Closed walks for free fermions on the infinite edge-decorated honeycomb lattice

Each site has one fermion mode, and the number of particles is free. Letters name the sites of a cell, subscripts give the cell's coordinates, and H is the sum of h over all translations. Enclose the ground-state energy per cell, e₀, for
  (a) h = (−a₀₀†c₀₀ − a₀₀†d₀₀ − a₀₀†f₀₀ − b₀₀†c₀₀ − b₀₀†d₁₀ − b₀₀†f₀₁ + h.c.) + c₀₀†c₀₀ + d₀₀†d₀₀ + f₀₀†f₀₀
  (b) h = (−2a₀₀†c₀₀ − 2a₀₀†d₀₀ − 2a₀₀†f₀₀ − b₀₀†c₀₀ − b₀₀†d₁₀ − b₀₀†f₀₁ + h.c.)
  (c) h = (−a₀₀†c₀₀ − a₀₀†d₀₀ − a₀₀†f₀₀ − 3b₀₀†c₀₀ − 3b₀₀†d₁₀ − 3b₀₀†f₀₁ + h.c.)

Bounds, including intermediate ones, are rounded outwards (lower ones down, upper ones up). Percentages come from the rounded numbers as printed.

(a) Let T be the one-particle matrix, with traces per cell. Filling its negative levels gives e₀ = (tr T − S)/2, with S = tr |T|. S is bounded through the traces of powers of T, which are sums over closed walks. Here tr T = 3. Applied to each site's unit vector, T, T² and T³ give the nonzero amplitudes (with × marking repeats)
  site a (and b, in another order): {−1 ×3}, {−1 ×3, 1 ×3, 3}, {−5 ×3, −1 ×6, 1 ×3, 3}
  site c (and d, f): {−1 ×2, 1}, {−1 ×2, 1 ×4, 3}, {−5 ×2, −1 ×4, 2 ×4, 5}
Their squared norms add up to tr T² = 2·3 + 3·3 = 15, tr T⁴ = 2·15 + 3·15 = 75 and tr T⁶ = 2·93 + 3·95 = 471. By Hölder's inequality, √((tr T²)³/tr T⁴) ≤ S ≤ √(n tr T²) for n sites. That is √(15³/75) ≤ S ≤ √(5·15), or 6.7082 ≤ S ≤ 8.6603.

By the rows' sums of absolute values, every level has a size x between 0 and 3. Sum over the levels a polynomial that is nonnegative there, and whose only odd power is x:
  (2x − 3)²(3 − x)(x + 6) = −4x⁴ + 99x² − 243x + 162, so S ≤ (−4·75 + 99·15 + 162·5)/243 = 665/81 ≤ 8.2099
  (x² − 4x + 3)²(x² + 8x + 19) = x⁶ − 23x⁴ + 235x² − 384x + 171, so S ≤ (471 − 23·75 + 235·15 + 171·5)/384 = 521/64 ≤ 8.1407
  x(x − 2)²(3 − x)(7x² + 49x + 100) = −7x⁶ + 131x⁴ − 1012x² + 1200x, so S ≥ (7·471 − 131·75 + 1012·15)/1200 = 7.21
Finally, e₀ = (3 − S)/2.

Hence −2.5704 ≤ e₀ ≤ −2.105, a gap of 13% of the upper bound's depth below the spectrum's mean (at 3/2). A grid of wavevectors gives −2.447 (uncertified).

(b) Here tr T = 0. Applied to each site's unit vector, T, T² and T³ give the nonzero amplitudes
  site a: {−2 ×3}, {2 ×3, 12}, {−26 ×3, −2 ×6}
  site b: {−1 ×3}, {2 ×3, 3}, {−7 ×3, −4 ×6}
  site c (and d, f): {−2, −1}, {1 ×2, 4 ×2, 5}, {−26, −7, −4 ×2, −2 ×2}
So tr T² = 12 + 3 + 3·5 = 30, tr T⁴ = 156 + 21 + 3·59 = 354 and tr T⁶ = 2052 + 243 + 3·765 = 4590. By Hölder's inequality, √(30³/354) ≤ S ≤ √(5·30), or 8.7333 ≤ S ≤ 12.2475.

Now x ≤ 6:
  (x − 2)²(6 − x)(x + 10) = −x⁴ + 72x² − 256x + 240, so S ≤ (−354 + 72·30 + 240·5)/256 = 1503/128 ≤ 11.7422
  (x² − 5x + 5)²(x² + 10x + 30) = x⁶ − 35x⁴ + 575x² − 1250x + 750, so S ≤ (4590 − 35·354 + 575·30 + 750·5)/1250 = 10.56
Finally, e₀ = −S/2.

Hence −5.28 ≤ e₀ ≤ −4.3666, a gap of 21% of the upper bound's depth below the spectrum's mean (at 0). A grid of wavevectors gives −4.941.

(c) Here tr T = 0. Applied to each site's unit vector, T, T² and T³ give the nonzero amplitudes
  site a: {−1 ×3}, {3 ×4}, {−12 ×3, −9 ×6}
  site b: {−3 ×3}, {3 ×3, 27}, {−84 ×3, −3 ×6}
  site c (and d, f): {−3, −1}, {1 ×2, 9 ×2, 10}, {−84, −12, −9 ×2, −3 ×2}
So tr T² = 3 + 27 + 3·10 = 60, tr T⁴ = 36 + 756 + 3·264 = 1584 and tr T⁶ = 918 + 21222 + 3·7380 = 44280. By Hölder's inequality, √(60³/1584) ≤ S ≤ √(5·60), or 11.6774 ≤ S ≤ 17.3206.

Now x ≤ 9:
  (x − 3)²(9 − x)(x + 15) = −x⁴ + 162x² − 864x + 1215, so S ≤ (−1584 + 162·60 + 1215·5)/864 = 1579/96 ≤ 16.4480
  (x² − 6x + 4)²(x² + 12x + 40) = x⁶ − 60x⁴ + 1200x² − 1728x + 640, so S ≤ (44280 − 60·1584 + 1200·60 + 640·5)/1728 = 3055/216 ≤ 14.1436
Finally, e₀ = −S/2.

Hence −7.0718 ≤ e₀ ≤ −5.8387, a gap of 21% of the upper bound's depth below the spectrum's mean (at 0). A grid of wavevectors gives −6.644.